A particle in a polyiamond of 29 triangles

·· ▼A ▲B ▼C ·· ·· ·· ·· ··
▼D ▲E ▼F ▲G ▼H ·· ·· ·· ··
▲I ▼J ▲K ▼L ▲M ·· ·· ·· ··
▼N ▲O ▼P ▲Q ▼R ▲S ▼T ▲U ▼V
·· ▼W ▲X ▼Y ▲Z ▼a ▲b ▼c ··

These equilateral triangles of side 1 are joined along their common edges. Bound the lowest eigenvalue λ₁ of the continuum −∇² with hard walls. Where is the particle?

Bounds are rounded outwards (lower ones down, upper ones up), and the tabulated levels μ are rounded down. Gaps come from the printed bounds.

The area is 29√3/4, so Faber–Krahn gives λ₁ ≥ 1.446. Along the three lattice directions, chord lengths ℓ are at most (5, 4, 4) in P; (5, 5, 3) in R; (5, 4, 3) in F, G, L, N, O and Q. Each chord costs at least π²/ℓ², |∇ψ|² is 2/3 of the three squared derivatives' sum, and no triangle, listed or not, has a smaller Σ1/ℓ² than the first, so λ₁ ≥ (2π²/3)(1/25 + 1/16 + 1/16) ≥ 1.085.

Crouzeix–Raviart functions are linear on each triangle and match only at edge midpoints. Their lowest level μ obeys μu = 16u − 4s, where s sums u over the other edges of an edge's two triangles. By Collatz–Wielandt, the largest s/u for any positive u on the 34 inner edges bounds μ from below:

edge | u | s | s/u ≤
AB | 16 | 16 + 40 = 56 | 3.500
BC | 16 | 16 + 40 = 56 | 3.500
BF | 40 | 16 + 16 + 54 + 55 = 141 | 3.525
DE | 33 | 54 + 61 = 115 | 3.485
EF | 54 | 40 + 33 + 61 + 55 = 189 | 3.500
EJ | 61 | 33 + 54 + 47 + 80 = 214 | 3.509
FG | 55 | 40 + 54 + 34 + 65 = 193 | 3.510
GH | 34 | 55 + 65 = 120 | 3.530
GL | 65 | 55 + 34 + 83 + 57 = 229 | 3.524
IJ | 47 | 61 + 25 + 80 = 166 | 3.532
IN | 25 | 47 + 39 = 86 | 3.440
JK | 80 | 61 + 47 + 83 + 91 = 282 | 3.525
KL | 83 | 65 + 80 + 91 + 57 = 293 | 3.531
KP | 91 | 80 + 83 + 72 + 86 = 321 | 3.528
LM | 57 | 65 + 83 + 53 = 201 | 3.527
MR | 53 | 57 + 74 + 56 = 187 | 3.529
NO | 39 | 25 + 72 + 38 = 135 | 3.462
OP | 72 | 91 + 39 + 38 + 86 = 254 | 3.528
OW | 38 | 39 + 72 + 21 = 132 | 3.474
PQ | 86 | 91 + 72 + 74 + 66 = 303 | 3.524
QR | 74 | 53 + 86 + 66 + 56 = 261 | 3.528
QY | 66 | 86 + 74 + 36 + 37 = 233 | 3.531
RS | 56 | 53 + 74 + 31 + 39 = 197 | 3.518
ST | 31 | 56 + 39 + 13 = 108 | 3.484
Sa | 39 | 56 + 31 + 28 + 22 = 137 | 3.513
TU | 13 | 31 + 6 + 8 = 45 | 3.462
UV | 6 | 13 + 8 = 21 | 3.500
Uc | 8 | 13 + 6 + 9 = 28 | 3.500
WX | 21 | 38 + 36 = 74 | 3.524
XY | 36 | 66 + 21 + 37 = 124 | 3.445
YZ | 37 | 66 + 36 + 28 = 130 | 3.514
Za | 28 | 39 + 37 + 22 = 98 | 3.500
ab | 22 | 39 + 28 + 9 = 76 | 3.455
bc | 9 | 8 + 22 = 30 | 3.334

So μ ≥ 16 − 4×166/47 = 88/47, from IJ. Liu's bound 1/λ₁ ≤ 1/μ + (0.1893h)² allows for what such functions miss on triangles of side h. With h = 1 it gives λ₁ ≥ 1.754. From above, take a continuous piecewise linear ψ with these values on the lattice with h = 1/2, where dots lie on the wall:

     ·   ·   ·   ·   ·
       ·   1   1   ·
 ·   ·   ·   3   ·   ·   ·
   ·   3   7   7   3   ·
     ·   9  13  10   ·
   ·   9  16  17  11   ·
 ·   6  15  20  19  11   ·   ·   ·   ·   ·
   ·   9  17  20  17  11   5   2   1   ·
     ·   9  15  16  13   9   5   2   ·
       ·   6   9   9   7   4   2   ·
         ·   ·   ·   ·   ·   ·   ·

With Σψ² = 4685 and Σψψ′ = 12126 over neighbouring pairs, λ₁ ≤ 32(14055 − 12126)/(14055 + 12126) ≤ 2.358. On finer meshes, the same two methods give:

h | edges | μ | lower | upper | gap/upper | time
1/2 | 155 | 2.116 | 2.076 | 2.351 | 12% | 10 ms
1/4 | 658 | 2.1768 | 2.166 | 2.254 | 3.9% | 20 ms
1/8 | 2708 | 2.197 | 2.194 | 2.224 | 1.3% | 40 ms
1/16 | 10984 | 2.2047 | 2.2040 | 2.2140 | 0.45% | 0.6 s (also bounding λ₂ to λ₅)

Given λ₂ ≥ 4.03 from the last mesh, Lehmann–Goerisch with 2349 quartic functions narrows this to 2.208934 ≤ λ₁ ≤ 2.208973.

From the largest down, the probabilities in the best trial state, and in brackets those of the Crouzeix–Raviart eigenvector at h = 1 (both uncertified), are P 15.0% (12.5%), K 13.6% (13.1%), Q 13.2% (10.3%), R 7.7% (6.8%), L 7.6% (8.7%), J 6.2% (7.4%), O 6.2% (4.7%), Y 5.5% (4.1%), M 3.4% (3.7%), S 3.0% (3.2%), G 2.5% (5.0%), E 2.3% (4.5%) and the other 17 together 13.8% (16.0%).